Seven quantum particles joined as a network of 12 bonds: bounds from springs

Seven distinguishable particles of mass 1 move in the two-dimensional continuum at zero total momentum. They are bonded along 12, 15, 23, 26, 27, 34, 45, 46, 47, 56, 57, 67, and H = Σpᵢ²/2mᵢ + Σ_bonds v(r), with ħ = 1. Bound the ground-state energy E for v = ln r and v = r.

Bounds are rounded outwards (lower ones down, upper ones up), and the constants in their formulas in the safe direction. Percentages come from the printed numbers.

If the kinetic energy is at least Σap², with each p conjugate to its bond, then E is at least the sum of the lowest levels e(a) of ap² + v. The naive split divides each particle's 1/2m equally among its bonds. Any springs kr²/2 on the bonds give a split that wastes nothing: if their ground state has ⟨r²⟩ = D on a bond, then a = kD²/2 and p = Σₗ⟨rₗ·r⟩pₗ/⟨r²⟩ (optimized Hall–Post). In the tables D, a and e are rounded down in turn, and sums count each bond of a row. For k = 1 the normal modes' z = ω² solve (z − 5)(z² − 7z + 9)(z³ − 12z² + 44z − 49) = 0, and are 1.70, 2.14, 3.75, 5, 5.30, 6.11, so Σω = ΣD ≈ 11.71.
bonds | naive a | D | a
12, 23 | 1/4 + 1/8 = 3/8 | 1.091209 | 0.595368
15, 34 | 1/4 + 1/8 = 3/8 | 1.092196 | 0.596446
26, 27 | 1/8 + 1/8 = 1/4 | 0.936534 | 0.438547
45 | 1/8 + 1/8 = 1/4 | 0.924500 | 0.427350
46, 47, 56, 57 | 1/8 + 1/8 = 1/4 | 0.913418 | 0.417166
67 | 1/8 + 1/8 = 1/4 | 0.894427 | 0.399999

For v = ln r, scaling gives e(a) ≥ 0.526508 + (ln a)/2. The best springs obey k ∝ 1/D, solved by iteration (0.05 s) and rounded.
bond | naive e | e at k = 1 | tuned k | D | a | e
12 (×2) | 0.0360 | 0.2672 | 0.72 | 1.2581 | 0.5698 | 0.2452
15 (×2) | 0.0360 | 0.2681 | 0.73 | 1.2489 | 0.5693 | 0.2448
26 (×2) | −0.1667 | 0.1143 | 0.92 | 0.9887 | 0.4496 | 0.1268
45 | −0.1667 | 0.1014 | 0.94 | 0.9613 | 0.4343 | 0.1094
46 (×4) | −0.1667 | 0.0893 | 0.97 | 0.9393 | 0.4279 | 0.1020
67 | −0.1667 | 0.0683 | 1 | 0.9072 | 0.4115 | 0.0825
Summing over bonds gives E ≥ −1.1896 (naive), 1.8261 (k = 1) and 1.8335 (tuned k). Parabolas α + 1.21 kr²/2 that touch v lie above it, so envelope theory gives Σα + Σω ≤ −6.3252 + 10.9101 × √1.21, and E ≤ 5.6760. A Gaussian with variances sD has ⟨H⟩ ≤ 2.7276/s + 6 ln s + 0.94269, so E ≤ 2.2127 at s = 0.455. Write it as exp(−ρ²/4s). Any function of this hyperradius ρ sees at most −0.90920∇² + 12 ln ρ − 13.452 in 12 dimensions, the operator that reproduces those terms, so E ≤ 2.1321.
Thus 1.8335 ≤ E ≤ 2.1321. Relative to ⟨T⟩ = 6, the three splits fall short by 55%, 5.1% and 5.0%, and the envelope misses by 59%. Tuning the springs closes 2% of the gap left at k = 1.

For v = r, scaling gives e(a) ≥ 1.73721 a^(1/3). The best springs obey k ∝ 1/√D, solved by iteration (0.06 s) and rounded.
bond | naive e | e at k = 1 | tuned k | D | a | e
12 (×2) | 1.252 | 1.46143 | 0.88 | 1.153904 | 0.585857 | 1.45361
15 (×2) | 1.252 | 1.46232 | 0.88 | 1.152368 | 0.584298 | 1.45232
26 (×2) | 1.094 | 1.31984 | 0.97 | 0.956105 | 0.443356 | 1.32465
45 | 1.094 | 1.30851 | 0.98 | 0.938148 | 0.431259 | 1.31249
46 (×4) | 1.094 | 1.29804 | 0.99 | 0.922993 | 0.421698 | 1.30272
67 | 1.094 | 1.27998 | 1 | 0.898933 | 0.404040 | 1.28428
Summing over bonds gives E ≥ 13.760 (naive), 16.26783 (k = 1) and 16.26881 (tuned k). Parabolas α + 1.07 kr²/2 that touch v lie above it, so envelope theory gives Σα + Σω ≤ 5.920 + 11.388 × √1.07, and E ≤ 17.700. A Gaussian with variances sD has ⟨H⟩ ≤ 2.8469/s + 15.054 √s, so E ≤ 16.331 at s = 0.523. Functions of its hyperradius see at most −0.94897∇² + 4.4371 ρ in 12 dimensions, so E ≤ 16.316.
Thus 16.26881 ≤ E ≤ 16.316. Relative to the best upper bound, the three splits fall short by 16%, 0.30% and 0.29%, and the envelope misses by 8.5%. Tuning the springs closes 2% of the gap left at k = 1.